Two electrons on a ring with a barrier

Two electrons (ħ = m = 1) move in the continuum on a ring of circumference 6, with −3 ≤ x ≤ 3, in the potential v(x) = χ[−0.5, 0.5], where χ is 1 on its interval and 0 elsewhere. They have the softened Coulomb repulsion w(r) = 1/√(r² + 1) along the chord r = (6/π)|sin(πΔx/6)|. E is the lowest singlet without flux. What does a flux Φ of half a quantum do?

Bounds, including those on w and one-electron levels, are rounded outwards (lower ones down, upper ones up). Tabulated gaps come from the printed numbers.

The lowest one-electron levels are:
Φ | orbital | free wavenumber | energy to first order in v | certified at least
0 | 1 | 0 | 0 + 0.167 | 0.092
0 | 2, 3 | ±(1/3)π | 0.548 + 0.167 ± 0.138 | 0.573, 0.847
½ | 1, 2 | ±(1/6)π | 0.137 + 0.167 ± 0.159 | 0.143, 0.371
Dropping w gives E ≥ 2 × 0.092 = 0.184, and w ≥ w(6/π) ≥ 0.463 raises that to 0.647.

A preliminary trial state gives E ≤ 0.85. Bazley's inequality w ≥ P[P(w + c)⁻¹P]⁻¹P − c holds for any projection P and shift c > 0. If P keeps the orbital products with energy under the cutoff 0.85 + c, all others stay at or above 0.85, and a finite matrix gives the bound. For the orbitals (1,1) alone, ⟨w⟩ ≈ 0.686 would become 1/0.8632 − 0.5 ≈ 0.658 at c = 0.5. The cutoff 1.35 keeps (1,1), (1,2), (1,3) and (2,2), where 1/(w + 0.5) ≈ [[0.863, 0, −0.052, −0.090], [0, 0.792, 0, 0], [−0.052, 0, 0.828, 0.043], [−0.090, 0, 0.043, 0.876]]. From unrounded entries and orbital energies, H becomes [[0.8593, 0, 0.0679, 0.1178], [0, 1.4286, 0, 0], [0.0679, 0, 1.6550, −0.0520], [0.1178, 0, −0.0520, 1.8031]], which gives 0.838. The final trial state's main configurations in the first eight orbitals have these uncertified weights.
orbitals | energy | in that matrix's lowest state | in the final trial state
(1,1) | 2 × 0.092 = 0.184 | 0.9761 | 0.9713
(2,2) | 2 × 0.573 = 1.146 | 0.0157 | 0.0164
(1,3) | 0.092 + 0.847 = 0.939 | 0.0081 | 0.0086
(3,3) | 2 × 0.847 = 1.694 | left out | 0.0035
all others | – | 0.0001 | 0.0002

Rayleigh–Ritz gives upper bounds, and gaps are relative to w's effect, 0.657.
c | cutoff | states | lower | upper | gap | time
0.5 | 1.35 | 4 | 0.8381 | 0.8469 | 1.3% | 20 ms
3 | 3.85 | 12 | 0.84078 | 0.84106 | 0.043% | 20 ms
10 | 10.85 | 34 | 0.8408515 | 0.8408610 | 0.0014% | 30 ms
At the fixed cutoff 3.85, c = 0.15 gives 0.839925, c = 1.5 gives 0.840611, c = 3 gives 0.840786 and c = 3.3 gives only the omitted states' 3.85 − 3.3 = 0.55. Altogether 0.8408515 ≤ E ≤ 0.8408610. Even without w, the enclosures of the orbital energies would leave a gap of 6.2×10⁻⁶.

The same method encloses the other states.
state | bound without w | main orbitals and weight | lower | upper | minus E
lowest triplet at Φ = 0 | 0.665 | (1,2), over 99% | 1.1971314 | 1.1971409 | [0.3562704, 0.3562894]
lowest singlet at Φ = ½ | 0.286 | (1,1), 94% | 0.9747623 | 0.9747689 | [0.1339013, 0.1339174]
lowest triplet at Φ = ½ | 0.514 | (1,2), over 99% | 1.048061 | 1.048076 | [0.2072000, 0.2072245]
The flux raises the ground state by between 0.1339013 and 0.1339174. The ground state is a singlet at both fluxes.

Other repulsions give:
w | ground state at Φ = 0 | at Φ = ½ | shift
0.1/√(r² + 1) | singlet [0.25271, 0.25272] | singlet [0.35906, 0.35907] | [0.10634, 0.10636]
0.25/√(r² + 1) | singlet [0.35400, 0.35402] | singlet [0.46565, 0.46567] | [0.11163, 0.11167]
0.5/√(r² + 1) | singlet [0.51987, 0.51988] | singlet [0.63986, 0.63987] | [0.11998, 0.12000]
1.5/√(r² + 1) | singlet [1.14871, 1.14873] | singlet [1.29195, 1.29197] | [0.14322, 0.14326]